Bose–Bose mixture on the Lieb lattice at filling 1/2 + 1/2

Each site of the infinite Lieb lattice (A sites at the corners of squares and B sites on their edges) holds any number of bosons a and b, with n = n_a + n_b. An A site (1/3 of all) has 4 neighbours, and a B site has 2 neighbours.
H = −Σ_⟨ij⟩ K_ij + Σ u_i, with K_ij = a_i†a_j + b_i†b_j + h.c. and u = (3/2)n_a(n_a − 1) + (3/2)n_b(n_b − 1) + (9/4)n_a n_b.
Bound e, the lowest energy per site at mean density ⟨n_a⟩ = 1/2 and ⟨n_b⟩ = 1/2.

Bounds and percentage ranges are rounded outwards (lower ends down, upper ends up), and the tail's coefficients down. Gaps and other percentages come from the printed numbers.

Anderson's bound writes H as a sum of overlapping cluster Hamiltonians h, each at least its lowest level. A chemical potential handles the density: replacing u by v = u + 0.5n shifts e by 0.5. Each h conserves N = Σ n, so small N can be diagonalized (levels at or near the minimum are rounded down, to certified floors). For the tail of large N, h is bounded by a sum of one-site floors, since ±K_ij ≤ n_i + n_j, and minimizing over the composition gives u ≥ (21/16)n² − (3/2)n.
A bond, from A to B, has h = −K₁₂ + ¼v₁ + ½v₂. On |0, ab⟩, |b, a⟩, |a, b⟩, |ab, 0⟩ it is [13/8, −1, −1, 0; −1, 3/8, 0, −1; −1, 0, 3/8, −1; 0, −1, −1, 13/16]. For N = 0…4 the lowest levels, with their (N_a, N_b), are 0, −0.814 (1, 0), −1.2737 (1, 1), −1.263 (2, 1), −0.881 (2, 2). For whole n the floor is 0.32812n² − 1.25n ≥ 0.6n − 2.59692 on A and 0.65625n² − 1.5n ≥ 0.6n − 1.575 on B, so h ≥ 0.6N − 4.17192, which is at least −1.172 from N = 5 on. So e ≥ −0.5 + 4/3 × (−1.2737) ≥ −2.199.

For the star of bonds around an A site, let h be u + 0.89n at the centre, plus the mean of 2u + 1.78n − 4K over its 4 neighbours. For N = 0…10 the lowest levels, with their (N_a, N_b), are 0, −1.345 (1, 0), −2.286 (1, 1), −2.85 (2, 1), −3.166 (2, 2), −3.167 (3, 2), −2.918 (3, 3), −2.351 (4, 3), −1.531 (4, 4), −0.39 (5, 4), 1.001 (5, 5). For whole n the floor is 1.3125n² − 4.61n ≥ 1.8n − 7.57 on the centre and 0.65625n² − 1.305n ≥ 1.8n − 3.585 on each of 4 tips, so h ≥ 1.8N − 21.91, which is at least −2.11 from N = 11 on. The stars add up to H with u replaced by u + 0.89n, so e ≥ −0.89 + 1/3 × (−3.167) ≥ −1.946.

Trial states bound e from above. The best Gutzwiller product of one-site states that was found has probabilities P(0), P(1), … ≈ 0.190, 0.461, 0.279, 0.063, 0.007, <0.001, … with |⟨a⟩| = 0.76 and |⟨b⟩| = 0.76 on A, and 0.314, 0.509, 0.160, 0.016, 0.001, <0.001, … with |⟨a⟩| = 0.64 and |⟨b⟩| = 0.64 on B. From its unrounded amplitudes, on-site energy 0.8125 and hopping −2.5804 give e ≤ −1.767. Products of clusters of 2 and 1 sites, holding 1/4 of the bonds, give −1.779.

In the table, a cluster's bonds first have equal weights within a class, each with its share of its ends. Then each u, n_a, n_b and bond gets its own weight. The chemical potential is optimized for every entry. Sectors up to the listed N (lower for a row's smaller clusters) are certified one by one, on symmetric states, which hold the lowest level by Perron–Frobenius. Gaps from the reweighted bounds to −1.779 are relative to T = 2.58, the size of the hopping energy in the cluster product.
clusters | sites | N ≤ | states in the largest sector | e ≥ (equal) | e ≥ (reweighted) | gap | seconds
bonds | 2 | 18 | 100 | −2.197 | −2.197 | 16% | 1
pairs of adjacent bonds | 3, 3 | 8 | 117 | −2.042 | −2.016 | 9.2% | 0.9
stars | 5, 3 | 13 | 3836 | −1.972 | −1.946 | 6.5% | 4

Once averaged over the lattice's symmetries, a state has the same ⟨n⟩, ⟨u⟩ and ⟨K⟩ throughout each class, and reweighting exploits that. The optimum of the equally weighted stars has these uncertified averages:
part | averages | its best share of the class's u or K
α: 1 A site of degree 4 | ⟨n⟩ = 1.29, ⟨u⟩ = 1.31 | 0.99
β: 4 B sites of degree 1 | ⟨n⟩ = 0.93, ⟨u⟩ = 0.50 | 0.99
4 bonds α–β | ⟨K⟩ = 2.07 | 1.00
γ: 1 B site of degree 2 | ⟨n⟩ = 0.82, ⟨u⟩ = 0.36 | 0.01
δ: 2 A sites of degree 1 | ⟨n⟩ = 1.09, ⟨u⟩ = 0.71 | 0.01
2 bonds γ–δ | ⟨K⟩ = 1.81 | <0.01
After reweighting, and leaving out any cluster whose bonds get almost no weight, ⟨u⟩ = 1.22 on A sites, ⟨u⟩ = 0.44 on B sites and ⟨K⟩ = 1.98 on bonds. Leaving the weights of n, of u or of the bonds unoptimized gives −1.961, −1.969 or −1.965. With all weights free, also making equivalent sites agree on every P(n) up to n = 4 adds nothing visible. Thus −1.946 ≤ e ≤ −1.779, and the Gutzwiller bound is too high by 0.46% to 7.0% of T.

With the hopping scaled by s, using reweighted pairs of adjacent bonds:
s | e ≥ | Gutzwiller e ≤
1/4 | −0.220 | −0.077
1/2 | −0.741 | −0.547
3/4 | −1.361 | −1.136
5/4 | −2.688 | −2.422
3/2 | −3.369 | −3.089
2 | −4.748 | −4.446
As e is concave in s, the true hopping energy at s = 1 is at least (−4.748 + 1.779)/1 = −2.969 and at most (−1.779 + 0.22)/0.75 < −2.078.